Sharing the field among bonds: the XYZ model in a field on an infinite decorated chain of three sites per cell

Each site has a spin ½ with Pauli matrices X, Y, Z, and a string is a product of these. H is the sum of h over all shifts of the site numbers by multiples of 3. Enclose the ground-state energy per cell, e₀, for
  (a) h = −4X₁X₃ − Y₁Y₃ − 3X₂X₃ + Z₂Z₃ − 3X₂X₅ + Z₂Z₅ − 3X₃X₆ + Z₃Z₆ − 2Z₁ − 6Z₂ − 8Z₃
  (b) h = −8X₁X₃ − 2Y₁Y₃ − 2X₂X₃ + Y₂Y₃ + 2Z₂Z₃ − 2X₂X₅ + Y₂Y₅ + 2Z₂Z₅ − 4X₃X₆ − Y₃Y₆ − 4Z₁ − 6Z₂ − 10Z₃
  (c) h = 2X₁X₃ − Y₁Y₃ − 5X₂X₃ − Y₂Y₃ − Z₂Z₃ − 5X₂X₅ − 2X₃X₆ − Y₃Y₆ − Z₃Z₆ − Z₁ − Z₂ − 4Z₃
  (d) h = −3X₁X₃ − 2Y₁Y₃ − 3X₂X₃ − Y₂Y₃ − 2X₂X₅ − Y₂Y₅ + Z₂Z₅ − 5X₃X₆ − Y₃Y₆ − 8Z₁ − 3Z₂ − 8Z₃

Bounds are rounded outwards (lower ones down, upper ones up). Percentages come from the rounded numbers as printed.

(a) Giving each term its own lowest eigenvalue, e₀ ≥ −33. On one bond, ZZ = q = ±1 is conserved, so YY = −qXX and the second Z is q times the first. That leaves two anticommuting strings, so xXX + yYY + zZZ with fields −b and −b′ has the lowest level qz − √((x − qy)² + (b + qb′)²), listed below for q = 1 and then −1. Each site's field may be divided among its bonds so as to raise the total. Split h, up to shifts, into the left sides of
  −4X₁X₃ − Y₁Y₃ − 2Z₁ − 2Z₃ ≥ min(−√(3² + 4²), −√(5² + 0²)) = −5
  −3X₂X₃ + Z₂Z₃ − 2Z₂ − 2Z₃ ≥ min(1 − √(3² + 4²), −1 − √(3² + 0²)) = −4
  −3X₂X₅ + Z₂Z₅ − 2Z₂ − 2Z₅ ≥ −4
  −3X₃X₆ + Z₃Z₆ − 2Z₃ − 2Z₆ ≥ −4
So e₀ ≥ −17.

Both values of q tie on every bond, as these fields are tuned to make a product state exact. With ⟨Z⟩ = 1/2 and ⟨X⟩ = √3/2 on every site, ⟨h⟩ = −13·(3/4) + 3·(1/4) − 16·(1/2) = −17. The bounds meet, so e₀ = −17.

(b) Term by term, e₀ ≥ −45. Split h, up to shifts, into the left sides of
  −8X₁X₃ − 2Y₁Y₃ − 4Z₁ − 4Z₃ ≥ min(−√(6² + 8²), −√(10² + 0²)) = −10
  −2X₂X₃ + Y₂Y₃ + 2Z₂Z₃ − 2Z₂ − 2Z₃ ≥ min(2 − √(3² + 4²), −2 − √(1² + 0²)) = −3
  −2X₂X₅ + Y₂Y₅ + 2Z₂Z₅ − 2Z₂ − 2Z₅ ≥ −3
  −4X₃X₆ − Y₃Y₆ − 2Z₃ − 2Z₆ ≥ −5
So e₀ ≥ −21.

With ⟨Z⟩ = 1/2 and ⟨X⟩ = √3/2 on every site, ⟨h⟩ = −16·(3/4) + 4·(1/4) − 20·(1/2) = −21. The bounds meet, so e₀ = −21.

(c) Term by term, e₀ ≥ −25. Split h, up to shifts, into the left sides of
  2X₁X₃ − Y₁Y₃ − Z₁ − Z₃ ≥ min(−√(3² + 2²), −√(1² + 0²)) = −√13
  −5X₂X₃ − Y₂Y₃ − Z₂Z₃ − (5/2)Z₃ ≥ min(−1 − √(4² + (5/2)²), 1 − √(6² + (5/2)²)) = −1 − √89/2
  −5X₂X₅ − Z₂ ≥ min(−√(5² + 1²), −√(5² + 1²)) = −√26
  −2X₃X₆ − Y₃Y₆ − Z₃Z₆ − (1/2)Z₆ ≥ min(−1 − √(1² + (1/2)²), 1 − √(3² + (1/2)²)) = −1 − √5/2
So e₀ ≥ −2 − √5/2 − √13 − √26 − √89/2 ≥ −16.5396.

For an upper bound, take the state (unnormalized, with Z = 1 on ↑), repeated every three sites:
  6|↑↑↑⟩ + 3|↑↑↓⟩ + 5|↑↓↑⟩ + 3|↑↓↓⟩ − 3|↓↑↑⟩ − 2|↓↑↓⟩ − 3|↓↓↑⟩ − 2|↓↓↓⟩ on sites 1, 2 and 3, with ⟨Z₁⟩ = ⟨Z₃⟩ = 53/105, ⟨X₂⟩ = 104/105, ⟨Z₂⟩ = ⟨Z₂Z₃⟩ = 11/105, ⟨X₃⟩ = ⟨X₂X₃⟩ = 6/7, ⟨Y₃⟩ = 0, ⟨X₁X₃⟩ = −16/21, ⟨Y₁Y₃⟩ = 8/105, ⟨Y₂Y₃⟩ = −2/35
A term's mean is the product of its parts' means in the blocks. This gives ⟨h⟩ = 2·(−16/21) − 8/105 − 5·(6/7) + 2/35 − 11/105 − 5·(104/105)·(104/105) − 2·(6/7)·(6/7) − (53/105)·(53/105) − 53/105 − 11/105 − 4·(53/105) ≤ −15.1912.

Hence −16.5396 ≤ e₀ ≤ −15.1912, a gap of 8.9% of the trial energy's depth below the spectrum's mean (at 0). A ring of 12 sites gives −15.289 (uncertified).

(d) Term by term, e₀ ≥ −38. Split h, up to shifts, into the left sides of
  −3X₁X₃ − 2Y₁Y₃ − 8Z₁ − Z₃ ≥ min(−√(1² + 9²), −√(5² + 7²)) = −√82
  −3X₂X₃ − Y₂Y₃ − Z₂ − (5/2)Z₃ ≥ min(−√(2² + (7/2)²), −√(4² + (3/2)²)) = −√73/2
  −2X₂X₅ − Y₂Y₅ + Z₂Z₅ − Z₂ − Z₅ ≥ min(1 − √(1² + 2²), −1 − √(3² + 0²)) = −4
  −5X₃X₆ − Y₃Y₆ − (5/2)Z₃ − 2Z₆ ≥ min(−√(4² + (9/2)²), −√(6² + (1/2)²)) = −√145/2
So e₀ ≥ −4 − √73/2 − √82 − √145/2 ≥ −23.3482.

For an upper bound, take these blocks side by side, repeated every three sites:
  6|↑⟩ + |↓⟩ on site 1, with ⟨X₁⟩ = 12/37, ⟨Y₁⟩ = 0, ⟨Z₁⟩ = 35/37
  3|↑⟩ + 2|↓⟩ on site 2, with ⟨X₂⟩ = 12/13, ⟨Y₂⟩ = 0, ⟨Z₂⟩ = 5/13
  2|↑⟩ + |↓⟩ on site 3, with ⟨X₃⟩ = 4/5, ⟨Y₃⟩ = 0, ⟨Z₃⟩ = 3/5
This gives ⟨h⟩ = −3·(12/37)·(4/5) − 3·(12/13)·(4/5) − 2·(12/13)·(12/13) + (5/13)·(5/13) − 5·(4/5)·(4/5) − 8·(35/37) − 3·(5/13) − 8·(3/5) ≤ −21.2713.

Hence −23.3482 ≤ e₀ ≤ −21.2713, a gap of 9.8% of the trial energy's depth below the spectrum's mean (at 0). A ring of 12 sites gives −21.482.